Handy–Bessis bounds for a superconducting island with Josephson energy −6 cos φ − 4 cos 2φ + 0.6 cos 3φ

A superconducting island has H = 4n² + V in units of its charging energy e²/2C, with V = −6 cos φ − 4 cos 2φ + 0.6 cos 3φ. The phase φ has period 2π, and n = −i d/dφ counts Cooper pairs, with no cut-off. V has a local minimum of −9.40 at φ = 0; a local minimum of 1.40 at φ = π; local maxima of 5.69 at φ ≈ ±1.99. Bound the lowest level, E₀.

Bounds, including derived ones, are rounded outwards (lower ones down, upper ones up). Widths come from the printed numbers.

The lowest state has no node, so cₜ = ∫ψ cos tφ dφ are the moments of a positive measure. For a test function h, (H − E)h = R with
  R = −4h″ + (−6 cos φ − 4 cos 2φ + 0.6 cos 3φ − E)h.
At E = E₀, ∫Rψ dφ = 0. Taking h = cos tφ gives
  0.3cₜ₊₃ − 2cₜ₊₂ − 3cₜ₊₁ + [4t² − E]cₜ − 3cₜ₋₁ − 2cₜ₋₂ + 0.3cₜ₋₃ = 0
With c₀ = 1, in terms of E, c₁ and c₂,
  c₃ = (5E + 30c₁ + 20c₂)/3
  c₄ = (90 + 100E + 540c₁ + 30Ec₁ + 481c₂)/9
  c₅ = (1980 + 2450E + 13743c₁ + 600Ec₁ + 9980c₂ + 90Ec₂)/27
  c₆ = (47619 + 41800E + 450E² + 226800c₁ + 17400Ec₁ + 178900c₂ + 3600Ec₂)/81
  c₇ = (612180 + 492650E + 18000E² + 2686527c₁ + 277800Ec₁ + 2700E²c₁ + 1723460c₂ + 123390Ec₂)/243

Their Toeplitz matrix must be positive. Where that fails, some h has R > 0, which the integral above forbids at E₀. At E = −4.5,
  h = 13 + 12 cos φ + 4 cos 2φ + cos 3φ
  h″ = −12 cos φ − 16 cos 2φ − 9 cos 3φ
  R = 14.8 − 12.8 cos φ − 5.4 cos 2φ + 12.3 cos 3φ − 7.4 cos 4φ − 0.8 cos 5φ + 0.3 cos 6φ
R is positive, with minimum 1.0 at φ = 0. As h > 0 too, the local energy E + R/h exceeds E, and E₀ > −4.5 (Barta).
At E = −4.172,
  h = 1936.4 + 2232 cos φ + 705 cos 2φ + 136 cos 3φ + 17 cos 4φ + cos 5φ
  h″ = −2232 cos φ − 2820 cos 2φ − 1224 cos 3φ − 272 cos 4φ − 25 cos 5φ
  R = 13.4608 − 12.896 cos φ + 7.56 cos 2φ − 6.768 cos 3φ + 7.524 cos 4φ − 7.328 cos 5φ + 3.8 cos 6φ + 3.1 cos 7φ + 0.3 cos 8φ
R is positive, with minimum 1.1 at φ ≈ ±0.430. Also h > 0, so E₀ > −4.172.
At E = −3.8,
  h = −10 − 14 cos φ − 4 cos 2φ − cos 3φ
  h″ = 14 cos φ + 16 cos 2φ + 9 cos 3φ
  R = 11.7 − 8.4 cos φ + 1.6 cos 2φ − 5.8 cos 3φ + 6.8 cos 4φ + 0.8 cos 5φ − 0.3 cos 6φ
R is positive, with minimum 1.1 at φ ≈ ±0.612. Here h changes sign at φ ≈ ±2.58. Kept only where h < 0, so that hR < 0, the test function is a trial state of energy below E, so E₀ < −3.8.
At E = −4.1675,
  h = −1929.7 − 2232 cos φ − 703 cos 2φ − 136 cos 3φ − 17 cos 4φ − cos 5φ
  h″ = 2232 cos φ + 2812 cos 2φ + 1224 cos 3φ + 272 cos 4φ + 25 cos 5φ
  R = 19.17525 − 22.66 cos φ + 9.1475 cos 2φ + 5.4 cos 3φ − 11.4475 cos 4φ + 7.9325 cos 5φ − 3.8 cos 6φ − 3.1 cos 7φ − 0.3 cos 8φ
R is positive, with minimum 0.35 at φ = 0. Here h < 0, so the local energy E + R/h is below E, and E₀ < −4.1675.
The table has the best bounds found as more moments are used, each with an exactly checked h. Diagonalization guides the search for E. The interval's width is relative to the first excitation energy, E₁ − E₀ ≈ 8.92.

moments up to | largest parity block | E₀ | width | seconds
harmonic 4 | 3 | [−7.8, 4.1] | 1.3 | 0.04
harmonic 6 | 4 | [−4.42, −3.92] | 0.056 | 0.04
harmonic 8 | 5 | [−4.1715, −4.1682] | 3.7×10⁻⁴ | 0.04
harmonic 10 | 6 | [−4.16995, −4.16977] | 2.0×10⁻⁵ | 0.06
harmonic 12 | 7 | [−4.16985976, −4.16985917] | 6.6×10⁻⁸ | 0.07

Perturbation theory about the free island multiplies its lowest state by 1 + h₁ + h₂ + …, with
  h₁ = (90 cos φ + 15 cos 2φ − cos 3φ)/60
  h₂ = (131100 cos φ + 36000 cos 2φ + 15000 cos 3φ − 156 cos 5φ + 5 cos 6φ)/144000
Its partial sums, of the terms as rounded, compare with the best bounds on E₀ as follows.

order | energy term | sum | (sum − nearer bound)/(E₁ − E₀)
0 and 1 | 0 | 0 | 0.47
2 | −5.005 | −5.005 | −0.094
3 | −3.2 | −8.205 | −0.45
4 | ≈ 3.435 | −4.770 | −0.067
5 | ≈ 9.128 | 4.358 | 0.96
6 | ≈ −0.206 | 4.152 | 0.93

Let E* be the lowest level for V = −3 cos φ − 4 cos 2φ + 0.6 cos 3φ. With test functions h,
  R = −4h″ + (−3 cos φ − 4 cos 2φ + 0.6 cos 3φ − E)h
  0.3cₜ₊₃ − 2cₜ₊₂ − 1.5cₜ₊₁ + [4t² − E]cₜ − 1.5cₜ₋₁ − 2cₜ₋₂ + 0.3cₜ₋₃ = 0
  c₃ = (5E + 15c₁ + 20c₂)/3
  c₄ = (45 + 100E + 240c₁ + 30Ec₁ + 436c₂)/9
  c₅ = (1080 + 2225E + 5583c₁ + 600Ec₁ + 8180c₂ + 90Ec₂)/27
At E = −2.2,
  h = 26 + 18 cos φ + 7 cos 2φ + cos 3φ
  h″ = −18 cos φ − 28 cos 2φ − 9 cos 3φ
  R = 16.5 − 12.8 cos φ + 0.3 cos 2φ + 7.3 cos 3φ − 10.1 cos 4φ + 0.1 cos 5φ + 0.3 cos 6φ
R is positive, with minimum 1.6 at φ = 0. Also h > 0, so E* > −2.2.
At E = −1.6,
  h = −17 − 18 cos φ − 5 cos 2φ − cos 3φ
  h″ = 18 cos φ + 20 cos 2φ + 9 cos 3φ
  R = 9.5 − 5.8 cos φ + 3.1 cos 2φ − 4.3 cos 3φ + 6.1 cos 4φ + 0.5 cos 5φ − 0.3 cos 6φ
R is positive, with minimum 1.7 at φ ≈ ±0.701. Here h < 0, so the local energy E + R/h is below E, and E* < −1.6.
Moments up to harmonic 12 put E* in [−1.8847690, −1.8847667], and E* − E₀ in [2.28509017, 2.28509306].